Gap of an XYZ ferromagnet at its factorizing field on the honeycomb lattice

Spins ½ sit on the honeycomb lattice (each site has 3 neighbours). H sums a term h over the bonds: P + (2/3)Q, where P projects on 3|↑↑⟩ − 5|↓↓⟩ and Q on the singlet. Bound the least nonzero level Δ in the limit of large tori.

All bounds are rounded outwards (lower ones down, upper ones up). The percentage width comes from the printed bounds.

In Pauli matrices, h = 5/12 − (79/204)XX′ + (11/204)YY′ + (1/12)ZZ′ − (2/17)(Z + Z′). The two uniform products of |↑⟩ ± (√15/5)|↓⟩ have zero energy, and overlap by 1/4 per site.

Upper bounds. Call one ground state's spin 0 and the orthogonal spin 1. Then h gives 01 the energy 79/102 and 11 the energy 2/17, with amplitude 11/102 for 01 ↔ 10 and −√15/17 for 01 ↔ 11. Waves of a few flips become orthogonal to both ground states on large tori. One flip spread evenly over all sites costs 3 × 15/17 = 45/17. The normalized uniform waves of one flip and two on bonds have the matrix [[45/17,−3√10/17], [−3√10/17,164/51]], whose lowest level gives Δ ≤ 2.31. The best one-flip Bloch wave found gives Δ ≤ 2.01. Allowing up to 5 moves away from one flip gains nothing in the first 3 digits.

Lower bounds come from H² ≥ γH. In H², products of disjoint bonds are ≥ 0, and adjacent ones obey {h,h′} ≥ −c(h + h′), with c set by the worse parity sector of three spins:
on ↓↑↑, ↑↓↑, ↑↑↓, ↓↓↓: h + h′ = [[61,−34,0,−45], [−34,68,−34,0], [0,−34,61,−45], [−45,0,−45,150]]/102, {h,h′} = [[1836,−2074,3181,−4905], [−2074,2312,−2074,3060], [3181,−2074,1836,−4905], [−4905,3060,−4905,11250]]/10404, c = 0.2162 ≤ 0.217
Also (2/3)h ≤ h² ≤ h. So each bond is left with γ = 2/3 − 4 × 0.217 ≈ −0.20, which proves nothing.

Knabe's argument squares the star of bonds at each site, which counts each adjacent pair once and each h² twice. The star of 3 has gap (85 − √2599)/51 ≥ 0.667. Then each bond is left with γ = 0.667 + 0.667 − 1, and Δ ≥ 0.334.
The hexagons of bonds have gap ≥ 0.988. Square each instead, correct the count of h², and pay c for the adjacent pairs left over. Then each bond is left with γ = 2 × 0.988 − 1, and Δ ≥ 0.976.

A semidefinite program instead splits H² − γH, sharing out its nearby products and each P and Q among clusters so that every cluster's operator is ≥ 0:
clusters added | shapes so far | unknown weights | Δ ≥ | seconds
three connected sites | 1 | 2 | fails (≈ −0.050) | 0.01
a site with its neighbours and all their mutual bonds | 2 | 5 | 0.519 | 0.03
loops of 6 sites | 3 | 10 | 1.24 | 0.07
all connected sets of 4 | 5 | 22 | 1.24 | 0.09
all connected sets of 5 | 9 | 66 | 1.25 | 0.2
Without the products of disjoint bonds, the last row would give 0.522.

So 1.25 ≤ Δ ≤ 2.01, a width of 38% of the upper bound.